An electron outside a neutral metal sphere

The sphere has radius a = 15 and charge 0, and the electron has ℓ = 0. At height z, with the centrifugal term included, v = 0.25/z − 0.25/(z + 30) − 7.5/(z + 15)². In atomic units H = −½ d²/dz² + V on the continuum z > 0, with a hard wall at 0 and V = −v. Enclose E, the lowest level.

Bounds are rounded outwards (lower ones down, upper ones up). Gaps and percentages come from the printed numbers.

Near 0, v ≈ 0.25/z − 1/24, and far out v ≈ 1687.5/(z + 15)⁴.

The positive function ψ = z (z + 13)^(−1.95) exp(−0.1z) has
  Hψ/ψ = V − 0.005 + 0.25/z − 0.345/(z + 13) − 2.87625/(z + 13)².
Interval arithmetic shows that this exceeds −0.00722 everywhere, so by Barta's theorem E does too.
Some values, each from the unrounded v:
z | z·v | V | Hψ/ψ
0.2 | 0.242 | −1.21 | −0.00690
0.8 | 0.219 | −0.274 | −0.00694
2 | 0.182 | −0.0912 | −0.00702
4 | 0.137 | −0.0344 | −0.00712
6 | 0.106 | −0.0177 | −0.00717
8 | 0.0839 | −0.0105 | −0.00719
10 | 0.0675 | −0.00675 | −0.00719
20 | 0.0276 | −0.00138 | −0.00697
40 | 0.00797 | −1.99e-4 | −0.00648

Temple's E ≥ ⟨H⟩ − variance/(ρ − ⟨H⟩) needs a floor ρ under all but one level. Counting nodes in a staircase below V gives ρ = −0.00009. The trial φ = z exp(−0.25z) has Hφ = z (−0.03125)exp(−0.25z) + (V + 0.25/z)φ, so ⟨H⟩ ≈ 0.031250 − 0.037247 = −0.005997, the first term being kinetic, with variance 3.426e-5. Subtracting 3.426e-5/0.005907 gives E ≥ −0.0118.

Lehmann's and Ritz's bounds from z (1 + (α − 0.25)z)exp(−αz), with a geometric sequence of α chosen afresh in each row. The moments (uncertified) are Ritz's, and the variance is that of the mixture with the highest Temple bound. Gaps are relative to the binding at the best upper bound.
functions | first α | ratio | ⟨z⟩ | ⟨v⟩ | variance | lower | upper | gap/binding | seconds, given the α
1 | 0.25 | – | 6.00 | 0.0372 | 3.4e-5 | −0.0118 | −0.0059 | 0.83 | 0.01
2 | 0.24 | 1.2 | 7.58 | 0.0274 | 1.4e-6 | −0.00723 | −0.00704 | 0.027 | 0.02
3 | 0.2 | 1.3 | 8.04 | 0.0269 | 6.4e-8 | −0.0071308 | −0.0071243 | 9.1e-4 | 0.02
5 | 0.2 | 1.2 | 8.08 | 0.0268 | 8.2e-9 | −0.00712658 | −0.00712596 | 8.7e-5 | 0.03
8 | 0.09 | 1.3 | 8.08 | 0.0268 | 7.1e-12 | −0.00712621761 | −0.00712621728 | 4.6e-8 | 0.04

So −0.00712621761 ≤ E ≤ −0.00712621728. Half of the variance comes from z < 4.3 with one function, and from z < 70 with 8. Relative to the binding energy, the earlier lower bound falls short of the best upper one by 1.3% (Barta). The state is bound by about 194 meV, 0.43 nm above the wall on average.

Varying a:
a | lower | upper
10.5 | −0.0030153 | −0.0030152
15 | −0.0071263 | −0.0071262
21 | −0.0114230 | −0.0114229
42 | −0.0192763 | −0.0192762
One more case was skipped as too weakly bound, if bound at all.